Sturmian bounds for He₅H₃¹²⁺ as a piece of the face-centred cubic lattice

Nuclei 1–8, of charges 2, 1, 2, 2, 1, 2, 2, 1, are fixed at (0,1,2), (1,0,2), (1,1,1), (1,2,0), (1,2,2), (2,2,1), (2,3,2) and (3,2,2), in units of 0.8/√2. An electron in ℝ³, at distances r₁, …, r₈ from them, has H = −½Δ − 2/r₁ − 1/r₂ − 2/r₃ − 2/r₄ − 1/r₅ − 2/r₆ − 2/r₇ − 1/r₈ in atomic units. We enclose its ground energy E.

Bounds are rounded outwards (lower ones down, upper ones up), and the ratios Mv/v up for E's lower bound and down for its upper one. Gaps and percentages of −E come from the printed bounds.

The point group Cs makes the sites within {1,7}, {2,8} and {3,6} equivalent. The table gives the distances Rᵢⱼ, the potential of the other charges Zⱼ, and ⟨H⟩ (rounded up) in each nucleus's own 1s orbital. Distances, overlaps and matrices are shown rounded, but used unrounded.
site | to 1 | to 2 | to 3 | to 4 | to 5 | to 6 | to 7 | to 8 | Σ Zⱼ/Rᵢⱼ | 1s energy
1 | 0 | 0.8 | 0.8 | 1.39 | 0.8 | 1.39 | 1.6 | 1.79 | 9.70 | −11.1
2 | 0.8 | 0 | 0.8 | 1.6 | 1.13 | 1.39 | 1.79 | 1.6 | 10.3 | −8.30
3 | 0.8 | 0.8 | 0 | 0.8 | 0.8 | 0.8 | 1.39 | 1.39 | 12.2 | −13.0
4 | 1.39 | 1.6 | 0.8 | 0 | 1.13 | 0.8 | 1.39 | 1.6 | 10.0 | −11.4
5 | 0.8 | 1.13 | 0.8 | 1.13 | 0 | 0.8 | 0.8 | 1.13 | 13.5 | −9.61
Site 3 gives E ≤ −13.0, and merging all 13 units of charge gives E ≥ −84.5.

In the inner product of −½Δ + k²/2, k/rᵢ = Σₙ Pᵢₙ/n, where Pᵢₙ projects on the n² Sturmians of shell n about site i (hydrogen orbitals, all with exponent k). So H ≥ −k²/2 exactly when K = Σ ZᵢPᵢₙ/n is at most k (Birman–Schwinger). Past shell N, replacing 1/n by 1/(N+1) raises K and gives a lower bound on E, while replacing it by 0 gives an upper bound. As Σₙ Pᵢₙ = 1, either leaves a finite matrix.

For N = 1, K ≤ 6.5 + ½Σ ZᵢPᵢ₁, and that sum's nonzero eigenvalues are those of Mᵢⱼ = S(Rᵢⱼ)Zⱼ, with the overlap S(R) = (1+kR)e^(−kR). For a positive v, the top one lies between the least and greatest (Mv)ᵢ/vᵢ (Collatz–Wielandt). At k = 7.6, S(0.8) = 0.016, S(1.13) = 0.0018 and the rest are under 0.0005. Here are M, with its columns summed over equivalent sites, and a v:
M | 1,7 | 2,8 | 3,6 | 4 | 5 | v | Mv/v
1 | 2.000 | 0.016 | 0.033 | 0.001 | 0.016 | 1 | 2.067
2 | 0.032 | 1.000 | 0.033 | <0.001 | 0.002 | 1 | 1.068
3 | 0.033 | 0.017 | 2.032 | 0.032 | 0.016 | 1 | 2.131
4 | 0.001 | <0.001 | 0.065 | 2 | 0.002 | 1 | 2.068
5 | 0.065 | 0.004 | 0.065 | 0.004 | 1 | 1 | 1.137
So K ≤ 6.5 + 2.131/2 ≤ 7.6, and E ≥ −28.88.
For the upper bound, K ≥ Σ ZᵢPᵢ₁. At k = 3.4, S(0.8) = 0.245, S(1.13) = 0.103, S(1.39) = 0.051, S(1.6) = 0.028 and S(1.79) = 0.016. Here are M, with its columns summed over equivalent sites, and a v:
M | 1,7 | 2,8 | 3,6 | 4 | 5 | v | Mv/v
1 | 2.056 | 0.261 | 0.593 | 0.103 | 0.245 | 2 | 3.423
2 | 0.522 | 1.028 | 0.593 | 0.056 | 0.103 | 1 | 4.170
3 | 0.593 | 0.296 | 2.490 | 0.490 | 0.245 | 3 | 3.474
4 | 0.205 | 0.056 | 0.980 | 2 | 0.103 | 2 | 3.807
5 | 0.980 | 0.207 | 0.980 | 0.207 | 1 | 2 | 3.760
So K reaches 3.423 ≥ 3.4, and E ≤ −5.78.

More shells, with k tuned, give these bounds in interval arithmetic. Only functions invariant under Cs are needed, as the ground state is positive.
N | functions | tail 13/(N+1) | lower | upper | gap/(−E) | time
1 | 5 | 13/2 | −28.5 | −6.0 | 151% | 20 ms
2 | 23 | 13/3 | −17.8 | −9.5 | 56% | 20 ms
3 | 62 | 13/4 | −15.6 | −12.4 | 22% | 20 ms
4 | 130 | 13/5 | −15.1 | −14.0 | 7.4% | 40 ms
6 | 385 | 13/7 | −14.95 | −14.80 | 1.0% | 0.1 s
8 | 852 | 13/9 | −14.917 | −14.861 | 0.38% | 0.6 s
10 | 1595 | 13/11 | −14.907 | −14.877 | 0.20% | 2.8 s
From N = 6 to 10 the gap falls like N^−3.2. The upper bound passes site 3's −13.0 by N = 4. An uncertified Ritz calculation in 425 Gaussians gives −14.896.

A cut only misprices the weight beyond it. Here, uncertified, are the N = 10 trial state's weights ⟨Pᵢₙ⟩ in percent, the Gaussians' ⟨1/rᵢ⟩ = −∂E/∂Zᵢ, and the same derivative of the N = 2 lower bound.
site | n=1 | 2 | 3 | 4 | 5 | 6 | n>6 | ⟨1/rᵢ⟩ | at N=2
1 | 4.4 | 14.2 | 28.9 | 30.1 | 15.2 | 4.0 | 3.2 | 1.09 | 1.89
2 | 1.5 | 9.4 | 26.1 | 32.8 | 20.0 | 6.5 | 3.7 | 0.949 | 1.67
3 | 28.7 | 36.4 | 24.5 | 7.9 | 1.3 | 0.4 | 0.8 | 1.92 | 2.84
4 | 9.0 | 24.7 | 37.7 | 22.7 | 3.8 | 0.8 | 1.3 | 1.35 | 2.28
5 | 13.8 | 35.9 | 36.5 | 11.1 | 0.9 | 0.6 | 1.2 | 1.56 | 1.86
So ⟨−½Δ⟩ ≈ −14.90 + 4×1.09 + 2×0.949 + 4×1.92 + 2×1.35 + 1.56 ≈ 3.3. Cutting only some sites from 8 shells to 2 drops the lower bound from −14.92 to −15.88 for {1,7} (6.5% of −E), −15.46 for {2,8} (3.6%), −15.15 for {4} (1.5%), −15.11 for {3,6} (1.3%) and −14.98 for {5} (0.40%).

Changing the charge of {2,8}, at N = 8:
charge | E
0.25 | [−13.517, −13.468]
0.5 | [−13.978, −13.927]
0.75 | [−14.444, −14.391]
1 | [−14.917, −14.861]
1.25 | [−15.396, −15.338]
1.5 | [−15.881, −15.821]
E is concave in it, with slope −2⟨1/r₂⟩. So the chords from 1 to 0.25 and 1.5 prove 0.89 ≤ ⟨1/r₂⟩ ≤ 1.02.